Temple and Schur bounds for V₄ as a square

All 4 sites are V⁴⁺ (s = 1/2). H = Σ J Sᵢ·Sⱼ over 4 bonds (model values, cm⁻¹):
J = 20 on 2–3
J = 16 on 1–2, 3–4
J = 15 on 1–4
Bound E(S), the lowest energy of total spin S, and find the ground state's spin.

Bounds are rounded outwards (lower ones down, upper ones up), and the terms of Schur's sum are rounded up. Errors and differences come from the printed numbers.

With S(…) summing spins, H is H₀ = 16 S(1,3)·S(2,4) plus V = −S₁·S₄ + 4 S₂·S₃. If S(1,3) and S(2,4) have spins a and b, H₀ has Kambe's levels ε = −8 a(a+1) − 8 b(b+1) + 8 S(S+1). Piece by piece,
  −S₁·S₄ ≥ −(1/2)×(1/2) = −0.25
  4 S₂·S₃ ≥ −4×(1/2)×(1/2 + 1) = −3
So V ≥ −0.25 − 3 = −3.25.

By Weyl, a sector's nth level is at least its nth ε − 3.25; ρ is this bound for n = 2. Its first Kambe state has ⟨H⟩ = η ≥ E, where each bond of V adds J × projection factors × the dot product of the groups it joins. V's squared elements w to other states follow from 6j symbols, and only nonzero ones are listed. Temple gives E ≥ η − Σw/(ρ − η) if η < ρ. The Schur complement gives E ≥ L if L < ρ and Σ w/(ε − 3.25 − L) ≤ η − L.

S = 1, 3 multiplets: (a, b) = (1, 1) at ε = −16, (0, 1) at 0, (1, 0) at 0.
  η = −16 − 1×(1/2)×(1/2)×(−1) + 4×(1/2)×(1/2)×(−1) = −16.75, and ρ = −3.25.
  To (0, 1) at 0: w = (−1 − 4)²×1/8 = 3.125
  To (1, 0) at 0: w = (−1 − 4)²×1/8 = 3.125
  Temple: E ≥ −16.75 − 6.25/13.5 ≥ −17.213.
  Schur: L = −17.199 works, as 3.125/13.949 + 3.125/13.949 ≤ 0.2241 + 0.2241 = 0.4482 ≤ 0.449.

S = 0, 2 multiplets: (a, b) = (1, 1) at ε = −32, (0, 0) at 0.
  η = −32 − 1×(1/2)×(1/2)×(−2) + 4×(1/2)×(1/2)×(−2) = −33.5, and ρ = −3.25.
  To (0, 0) at 0: w = (−1 + 4)²×3/16 = 1.6875
  Temple: E ≥ −33.5 − 1.6875/30.25 ≥ −33.556.
  Schur: L = −33.556 works, as 1.6875/30.306 ≤ 0.0557 ≤ 0.056.

Diagonalization certifies −17.1316 ≤ E(1) ≤ −17.1315. Errors from that upper end, relative to η − E ≈ −16.75 + 17.1315 = 0.3815, with Schur and Ritz keeping the lowest Kambe states exactly:
  Weyl: ≥ −19.25 (555%)
  Temple: ≥ −17.213 (21%)
  1 state: ≥ −17.199 (18%), ≤ −16.75 (100%)

For other spins Weyl gives E(2) ≥ 12.75 from (1, 1). So S = 0 is lowest, by between −17.1316 + 33.5 = 16.3684 and −17.1315 + 33.556 = 16.4245 cm⁻¹.